An exciton in a square quantum well in a magnetic field

An electron and a hole with m_h/m_e = 3 lie between hard walls at z = 0 and 0.75. With p their relative momentum in the plane and r their distance, H = ½(p + A)² − 0.375∂²/∂z_e² − 0.125∂²/∂z_h² − 1/r, and A = (−y, x), in effective atomic units. In the continuum, enclose E, the lowest level with L_z = 0 that is even about the midplane, measured from (8/9)π² + 1.

Bounds are rounded outwards (lower ones down, upper ones up), with the costs Δ rounded down, and θ and the lowest K up. Percentages come from the printed bounds, and the one after “at most” is rounded up.

With ρ the distance in the plane, 1/r ≤ 1/ρ, and dropping the diamagnetic term gives the two-dimensional level n = 1/2, E ≥ −2 − 1, the last term being B(L_z − 1)/2.

Subband n is sin(nπz/0.75). The next six pairs of electron and hole subbands of even parity, (1, 3), (2, 2), (1, 5), (2, 4), (3, 1) and (3, 3), cost 2, 3, 6, 6, 6 and 8 times (8/9)π² more than the lowest, or at least Δ = 17.5, 26.3, 52.6, 52.6, 52.6 and 70.1. Hydrogen's ground state and the diamagnetic inequality give ⟨1/r⟩ ≤ √(2⟨K⟩) for the whole kinetic energy K. The ratio of that bound to K's excess over the threshold falls as K grows. So in the higher subbands it is greatest at their lowest K, about 27.4, where it's √54.8/17.5 ≤ θ = 0.43. So 0.57Δ is left after the attraction. Let V(ρ) be the elements of 1/r from the lowest subband, with V₁ the diagonal one. Keeping that subband alone, the planar well of depth V₁ bounds E from above. Completing a square with each higher subband's remaining cost gives the deeper well W = V₁ + ΣV²/(0.57Δ), which bounds it from below. The table shows three of the V. Its W sums five, unrounded, and charges the rest of the variance to the sixth Δ.
ρ | 1/ρ | V₁ | V to (1, 3) | V to (2, 2) | V to (1, 5) | variance of 1/r | W | 0.77/ρ + 0.32 + 0.5ρ²
0.03 | 33.3 | 10.7 | −2.2 | 4.3 | −0.046 | 73 | 13.7 | 26.0
0.05 | 20.0 | 8.72 | −1.6 | 3.0 | −0.044 | 28 | 10.0 | 15.7
0.07 | 14.3 | 7.46 | −1.2 | 2.3 | −0.043 | 14 | 8.16 | 11.3
0.1 | 10.0 | 6.19 | −0.87 | 1.6 | −0.039 | 5.9 | 6.51 | 8.03
0.2 | 5.00 | 3.97 | −0.35 | 0.64 | −0.027 | 0.75 | 4.02 | 4.19
0.3 | 3.33 | 2.92 | −0.17 | 0.31 | −0.018 | 0.16 | 2.93 | 2.93
0.4 | 2.50 | 2.29 | −0.096 | 0.17 | −0.012 | 0.048 | 2.30 | 2.33
0.6 | 1.67 | 1.59 | −0.037 | 0.064 | −0.0054 | 0.0069 | 1.60 | 1.78
1 | 1.00 | 0.983 | −0.0095 | 0.016 | −0.0016 | 4.5e-4 | 0.983 | 1.59
The last column is proved to exceed W, so E ≥ −1 − 0.32 − 0.77²/(2·0.5²) ≥ −2.51. The mean squared separation along z is 0.5625·(1/6 − 1/π²) ≈ 0.0368, so far out V₁ ≈ 1/ρ − 0.0184/ρ³.

Fine staircases put V₁'s level between −1.8714 and −1.8648, so E ≤ −1.8648. All the V² add up to the variance of 1/r in the lowest subband, so W's sum can stop after a few terms, with the remainder charged to the next Δ:
terms | next Δ | lower | gap/binding | seconds
0 | 17.5 | −2.0310 | 8.9% | 0.5
1 | 26.3 | −1.9775 | 6.0% | 0.5
2 | 52.6 | −1.9421 | 4.1% | 0.5
3 | 52.6 | −1.9421 | 4.1% | 0.5
5 | 70.1 | −1.9349 | 3.8% | 0.4
So one subband misses at most 3.8% of the binding energy, which is taken at the upper bound. The staircases' own error is 9.4% of the last gap.

The one-subband state has ⟨ρ⟩ ≈ 0.599 and ⟨V₁⟩ ≈ 2.23, and ⟨V²⟩/Δ is 0.11/17.5 ≈ 0.0063 for (1, 3), 0.38/26.3 ≈ 0.014 for (2, 2), 2.4e-4/52.6 ≈ 4.6e-6 for (1, 5), 0.039/52.6 ≈ 7.4e-4 for (2, 4) and 0.11/52.6 ≈ 0.0021 for (3, 1) (uncertified).

Scaling the width, with each E measured from its own subband:
width | θ | lower | upper | gap/binding
0.225 | 0.13 | −2.36438 | −2.35498 | 0.40%
0.45 | 0.26 | −2.1217 | −2.0949 | 1.3%
0.6 | 0.34 | −2.0131 | −1.9687 | 2.3%
0.75 | 0.43 | −1.9349 | −1.8648 | 3.8%
0.9 | 0.52 | −1.886 | −1.776 | 6.2%